Sum-rule bounds on the π polarizability of tetrathiafulvalene

Tetrathiafulvalene, C₆H₄S₄, has the SMILES C1=CSC(=C2SC=CS2)S1, whose order numbers its heavy atoms. It is held planar, with these (y, z) in Å and their images under y → −y and z → −z: C1 (0.67, −3.15), S3 (−1.46, −1.62), C4 (0, −0.67). Hydrogens lie on the outer bisectors, with C–H = 1.09 Å. Ĥ is the Coulomb Hamiltonian of 14 π electrons (90 more are frozen) in 10 orbitals: π₁² π₂² π₃² π₄² π₅² π₆² π₇² of Hartree–Fock (RHF) in 6-31G, and the 3 virtual π combinations closest to the STO-3G space. Its rounded integrals define a finite-basis problem, not the continuum one. Energies are in Eh, with totals counted from E(RHF) = −1819.230 Eh. The Fock levels are π₁ −0.581 (21% each on C4 and C5), π₂ −0.528, π₃ −0.438 (17% each on C4 and C5), π₄ −0.418, π₅ −0.401, π₆ −0.338, π₇ −0.245, π₈ 0.240 (42% each on C4 and C5), π₉ 0.243 and π₁₀ 0.244. Percentages are uncertified weights of orbitals on atoms and, below, of vectors in excitations i → a of the RHF determinant (only the largest are listed).

ψ is the lowest of 1280 ¹Ag states (in D₂h). An excited state n, at ω above it, has strength s = |⟨n|Z|ψ⟩|², where Z sums the electrons' coordinates. Bound α_zz = 2Σs/ω, and likewise α_yy, in atomic units, from the sums m_k = Σsωᵏ, which are expectation values in ψ, and a sharp floor under ω. Bounds are rounded outwards. Widths are taken from the printed bounds; other table entries, intermediate steps and diagnostics use unrounded values.

Z takes ψ into 1230 excited ¹B₁u states, as 55% π₇ → π₈, 20% π₅ → π₉ and 13% π₄ → π₁₀. The lowest (88% π₇ → π₈) has ω ≥ Δ = 0.332. Both ψ and Δ come from an untimed diagonalization, and are then verified. The sums are m₀ = 6.10228, m₁ = 2.35974, m₂ = 0.942217 and m₃ = 0.395030. Putting every ω at Δ gives Unsöld's α_zz ≤ 2m₀/Δ = 12.205/0.332 ≈ 36.8. The mean is a₁ = m₁/m₀ = 0.38670, so by convexity α_zz ≥ 12.205/0.38670 ≈ 31.56. With the variance b₁² = m₂/m₀ − a₁² ≈ 0.00487, the worst case is a 2×2 matrix with elements a₁, b₁ and a* that has one level at Δ. That needs a* = 0.332 + 0.00487/(0.38670 − 0.332) ≈ 0.4210, so α_zz ≤ 12.205/(0.38670 − 0.00487/0.4210) ≈ 32.54. From m₃ the true element is a₂ ≈ 0.6458, and 12.205/(0.38670 − 0.00487/0.6458) ≈ 32.18 is a lower bound again. In general the sums through m_2k fix k Lanczos steps, and α_zz = 2m₀/(a₁ − b₁²/(a₂ − b₂²/…)). As the derivatives of 1/ω alternate in sign, this is too low when cut off after a_k (Gauss), and too high when closed by the a* that puts a pole at Δ (Radau):
k | a_k | b_k | a* | α_zz ≥ | ≤ | width/middle
1 | 0.3867 | 0.06978 | 0.4210 | 31.56 | 32.54 | 3.1%
2 | 0.6458 | 0.3555 | 0.8942 | 32.18 | 32.37 | 0.59%
3 | 1.024 | 0.2613 | 0.8561 | 32.340 | 32.357 | 0.053%
4 | 1.048 | 0.3357 | 0.9194 | 32.3534 | 32.3554 | 0.0062%

The 4 steps take 6 ms. At k = 2, Gauss puts the rounded strengths 5.737 at 0.369 and 0.365 at 0.663, and Radau 3.281 at 0.332, 2.804 at 0.446 and 0.017 at 1.149. The uncertified spectrum's main lines are 3.21 at 0.333 (88% π₇ → π₈), 2.73 at 0.437 (50% π₅ → π₉) and 0.0696 at 0.502 (75% π₃ → π₈). Radau's pole at Δ gives 61% of its bound, and the real level 60% of α_zz. The upper side has 7.7% of the unrounded slack. The oscillator strengths sum to 2m₁ = 4.72, against 14 active electrons.

Y takes ψ into 1220 excited ¹B₂u states, as 32% π₆ → π₁₀, 23% π₅ → π₈ and 19% π₇ → π₉. The lowest (58% π₇ → π₉) has ω ≥ Δ = 0.321. Here m₀ = 6.747, so α_yy ≤ 13.49/0.321 ≈ 42.1, and then:
k | a_k | b_k | a* | α_yy ≥ | ≤ | width/middle
1 | 0.4506 | 0.07521 | 0.3647 | 29.9 | 31.1 | 3.9%
2 | 0.6025 | 0.2986 | 0.6958 | 30.58 | 30.77 | 0.62%
3 | 0.9760 | 0.3414 | 0.7368 | 30.702 | 30.731 | 0.094%

By each table's last row, the difference α_zz − α_yy lies in [1.6224, 1.6534], and its sign is settled at k = 1. At a frequency ν < 0.332, 2/ω becomes 1/(ω − ν) + 1/(ω + ν). At k = 4, the ν² coefficient of α_zz lies in [241.36, 241.63], and α_zz(ν) in:
ν | k = 1 | k = 2 | k = 4
0.1 | [33.8, 35.3] | [34.67, 35.01] | [34.9759, 34.9817]
0.2 | [43.0, 47.7] | [45.2, 46.8] | [46.616, 46.676]
0.3 | [79.2, 140.4] | [92.9, 130.8] | [123.2, 128.6]